Three electrons in a triple well, in one dimension

Three electrons (ħ = m = 1) move in the continuum on the whole line, in the potential v(x) = −5/cosh²(x + 2.5) − 5.5/cosh²(x) − 6/cosh²(x − 2.5). They have the softened Coulomb repulsion w(r) = 1/√(r² + 1). E is the lowest doublet, and E′ the lowest quartet.

Bounds, including those on v, orbital energies and Onsager's cost, are rounded outwards (lower ones down, upper ones up). Gaps and the percentage recovered come from the printed numbers.

Cutting the line at ±6 with Neumann conditions can only lower E, and v ≥ −0.022 outside. With one, two or three electrons out there, their repulsion dropped and the rest bounded as below, the energy is at least −8.926 − 0.022 = −8.948, −4.765 − 2 × 0.022 = −4.809 or −3 × 0.022 = −0.066. So a lower bound for |x| < 6 holds on the whole line, up to −8.948.

Inside the cuts, orbitals 1 to 4 have energies of at least −4.765, −4.500, −3.893, −2.776. Dropping w gives E ≥ −2 × 4.765 − 4.500 = −14.030.

Onsager: w is positive definite, so the three electrons with countercharges 0.5, 1 and 1.4 at −2.5, 0 and 2.5 have energy ≥ 0, self-terms included. In place of their repulsion, v gains 0.5w(|x + 2.5|) + w(|x|) + 1.4w(|x − 2.5|), at a cost of ½(3 + 0.5² + 1² + 1.4²)w(0) + 1.9w(2.5) + 0.7w(5) ≤ 3.948. The new levels inside the cuts give E ≥ −2 × 3.021 − 2.880 − 3.948 = −12.870, recovering 71% of w's effect (about 1.63).

A preliminary trial state gives E ≤ −12.4. Bazley's inequality w ≥ P[P(w + c)⁻¹P]⁻¹P − c holds for any projection P and shift c > 0. If P keeps the orbital products with energy under the cutoff −12.4 + 3c, all others stay at or above −12.4, and a finite matrix gives the bound. Projected singly, the pairs in the orbitals (1,1,2), even or odd under exchange, would trade means for harmonic means:
pair | number | ⟨w⟩ | 1/⟨1/(w + 0.2)⟩ − 0.2
(1,1) even | 1 | 0.778 | 0.715
(1,2) odd | 1.5 | 0.497 − 0.095 ≈ 0.402 | 0.383
(1,2) even | 0.5 | 0.497 + 0.095 ≈ 0.592 | 0.512
First order is about −14.030 + 0.778 + 1.5 × 0.402 + 0.5 × 0.592 ≈ −12.353. The cutoff −11.8 keeps eleven doublets and gives −12.417. The best trial state's main configurations in the first eight orbitals have these uncertified weights.
orbitals | energy | in that matrix's lowest state | in the best trial state
(1,1,2) | −2 × 4.765 − 4.500 = −14.030 | 0.8607 | 0.8482
(1,1,3) | −2 × 4.765 − 3.893 = −13.423 | 0.1113 | 0.1197
(1,2,3) | −4.765 − 4.500 − 3.893 = −13.158 | 0.0150 | 0.0156
(1,2,2) | −4.765 − 2 × 4.500 = −13.765 | 0.0055 | 0.0073
(2,2,3) | −2 × 4.500 − 3.893 = −12.893 | 0.0039 | 0.0042
(1,2,4) | −4.765 − 4.500 − 2.776 = −12.041 | 0.0023 | 0.0021
(1,1,4) | −2 × 4.765 − 2.776 = −12.306 | 0.0010 | 0.0011
all others | – | 0.0003 | 0.0018

Rayleigh–Ritz with walls at ±6 gives upper bounds, and gaps are relative to w's effect, 1.63.
c | cutoff | Neumann states | lower | upper | gap | time
0.2 | −11.8 | 11 | −12.417 | −12.395 | 1.3% | 30 ms
0.7 | −10.3 | 30 | −12.4068 | −12.3985 | 0.51% | 30 ms
1.5 | −7.9 | 99 | −12.4016 | −12.4004 | 0.074% | 40 ms
3 | −3.4 | 391 | −12.40085 | −12.40072 | 0.0080% | 0.097 s
5 | 2.6 | 1110 | −12.400768 | −12.400751 | 0.0010% | 0.58 s
At the fixed cutoff −3.4, c = 0.15 gives −12.401300, c = 1.5 gives −12.400925, c = 3 gives −12.400842 and c = 3.3 gives only the omitted states' −3.4 − 3 × 3.3 = −13.3. Altogether −12.400768 ≤ E ≤ −12.400751.

The same method encloses the other state.
state | bound without w (inside the cuts) | main orbitals and weight | lower | upper | minus E
lowest quartet | −13.158 | (1,2,3), 99% | −12.1413869 | −12.1413785 | [0.2593641, 0.2593895]

Other repulsions give:
w | E | E′ − E
0.1/√(r² + 1) | [−13.86213, −13.86212] | [0.80806, 0.80808]
0.25/√(r² + 1) | [−13.61232, −13.61229] | [0.71163, 0.71167]
0.5/√(r² + 1) | [−13.19973, −13.19967] | [0.55346, 0.55354]
1.5/√(r² + 1) | [−11.74131, −11.74125] | [0.09980, 0.09987]